First hole band in a continuum model of twisted bilayer WS₂ at 2°

Take a moiré period of 9.1 nm and a mass of 0.4 mₑ, rounded so that a wave p = (h, j), in reciprocal vectors 60° apart, costs 61|p|² = 61(h² + hj + j²) meV. Summing over g = (1, 0), (−1, 1), (0, −1), and with illustrative couplings, one valley's holes see −10 Σ cos(g·r + 90°) in layer 1 and −10 Σ cos(g·r − 90°) in layer 2. Tunnelling out of layer 2 multiplies by −24 Σ exp(iq·r), over q = (−1/3, −1/3), (2/3, −1/3), (−1/3, 2/3). Bloch vector k has p = k + G + K in layer 1 and k + G − K in layer 2, with K = (1/3, 1/3). G is any reciprocal vector. With bands E₁(k) ≤ E₂(k) ≤ …, bound the first one's width W and the gap Δ = min E₂ − max E₁, and test whether the band is topological.

Bounds not marked as approximate are rounded outwards (lower ones down, upper ones up), scaled squared distances up and margins down. Percentages and bounds on W and Δ come from the printed numbers.

The potential is at least −26 and the tunnelling at most 72 in norm, so H ≥ 61|p|² − 98. Using that on the waves beyond a cutoff, in the Schur complement, gives a lower matrix to set against Ritz's. At Γ and ±K, combine each wave with its turns by 120°, which takes (1, 0) to (−1, 1), and by 240°, weighted by 1, ωᵐ and ω²ᵐ, with ω = exp(2πi/3). H conserves this rotation index m, and the waves with |p|² ≤ 1/3 give these small matrices:

k | m | layer: diagonal entry | size of coupling | lowest level ≤ | with more waves
Γ | 0 | 1: 61/3 − 10 cos 90° = 61/3; 2: 61/3 − 10 cos 90° = 61/3 | 48 | −27.66 | [−33.20, −33.19]
Γ | 1 | 1: 61/3 − 10 cos 210° ≈ 28.994; 2: 61/3 − 10 cos 210° ≈ 28.994 | 24 | 5.00 | [−7.89, −7.88]
Γ | 2 | 1: 61/3 − 10 cos 330° ≈ 11.673; 2: 61/3 − 10 cos 330° ≈ 11.673 | 24 | −12.32 | [−15.39, −15.38]
K | 0 | 1: 61/3 − 10 cos 90° = 61/3; 2: 0 | 24√3 | −32.62 | [−38.68, −38.67]
K | 1 | 1: 61/3 − 10 cos 330° ≈ 11.673 | – | 11.68 | [−5.97, −5.96]
K | 2 | 1: 61/3 − 10 cos 210° ≈ 28.994 | – | 29.00 | [0.92, 0.93]

Inversion with the layers swapped gives −K the levels of K, with the same m. In the whole zone |k| ≤ 1/√3, and one lower matrix serves for all levels below −4 if the omitted waves lie higher:

waves | omitted waves at least | upper − lower for E₁ and E₂ at the corners
24 | 61(√(13/3) − 1/√3)² − 98 ≈ 40 | up to about 1.9
42 | 61(√(19/3) − 1/√3)² − 98 ≈ 131 | up to about 0.014
72 | 61(√(31/3) − 1/√3)² − 98 ≈ 326 | up to about 9.0×10⁻⁶

The symmetry k → −k, the rotations and a mirror with complex conjugation leave 1/12 of the zone, a triangle with corners Γ = (0, 0), M = (1/2, 0) and K = (1/3, 1/3). Cut it into cells, and let μ ≤ E₁ be the lower matrix's least eigenvalue. For any point c, μ − 61|k − c|² is concave in k, so its least value at the corners bounds the whole cell. With rounded entries, four triangles give E₁ ≥ −39.76:

corners | μ there | c | 61 × squared distance to c | least difference
Γ, (1/4, 0), (1/6, 1/6) | −33.20, −36.10, −36.68 | (0.16, 0.12) | 3.62, 0.72, 0.16 | −36.84
(1/6, 1/6), (1/3, 1/12), K | −36.68, −37.71, −38.68 | (0.32, 0.25) | 2.64, 1.57, 0.51 | −39.32
(1/4, 0), M, (1/6, 1/6) | −36.10, −38.17, −36.68 | (0.38, 0.06) | 1.73, 0.66, 2.09 | −38.83
(1/3, 1/12), M, K | −37.71, −38.17, −38.68 | (0.41, 0.18) | 1.39, 1.49, 1.08 | −39.76

From above, freeze each cell's lowest state at its centre. Its energy is convex in k, so the corners prove E₁ ≤ −31.44:

corners | frozen state's energy there
Γ, (1/4, 0), (1/12, 1/12) | −31.44, −34.88, −34.20
(1/12, 1/12), (1/4, 0), (1/6, 1/6) | −33.99, −35.46, −36.22
(1/6, 1/6), M, K | −35.65, −36.46, −37.38
(1/4, 0), M, (1/6, 1/6) | −35.66, −37.13, −35.53

E₂ is bounded from below like E₁, after adding to the lower matrix a large multiple of the projector on the centre's lowest state, which has rank one. Conversely, E₁ ≤ −38.67383 at K, E₁ ≥ −33.19887 at Γ and E₂ ≤ −15.38806 at Γ, so Δ ≤ 17.81081 and W ≥ 5.47496. The slack is the distance to that, as a share of it. Now bisect the worst cell repeatedly, each half keeping its parent's bound if that is better. Here the corner values and distances aren't rounded.

triangles, at most | min E₁ ≥ | max E₁ ≤ | min E₂ ≥ | W ≤ | slack | time
4 | −39.71 | −31.44 | −16.43 | 8.27 | 51% | 0.2 s
16 | −38.703 | −33.198 | −15.389 | 5.505 | 0.55% | 0.9 s
64 | −38.67384 | −33.19834 | −15.38837 | 5.47550 | 0.0099% | 1.7 s

So 5.47496 ≤ W ≤ 5.47550 and 17.80997 ≤ Δ ≤ 17.81081 meV. The band is isolated, with Δ/W ≥ 3.2, and has m = 0, 0 and 0 at Γ, K and −K. Up to sign, their sum is the Chern number modulo 3, so that is a multiple of 3, perhaps zero.

As the bias (half of which is added to layer 1, and half taken from the last layer) varies from its 0 meV, these are the lowest state's m and the least margin by which it lies below the next:

bias | Γ | K | −K
0 | 0, by 17 | 0, by 32 | 0, by 32
5 | 0, by 17 | 0, by 34 | 0, by 30
15 | 0, by 17 | 0, by 38 | 0, by 27
40 | 0, by 13 | 0, by 46 | 0, by 19
80 | 0, by 8.2 | 0, by 50 | 0, by 11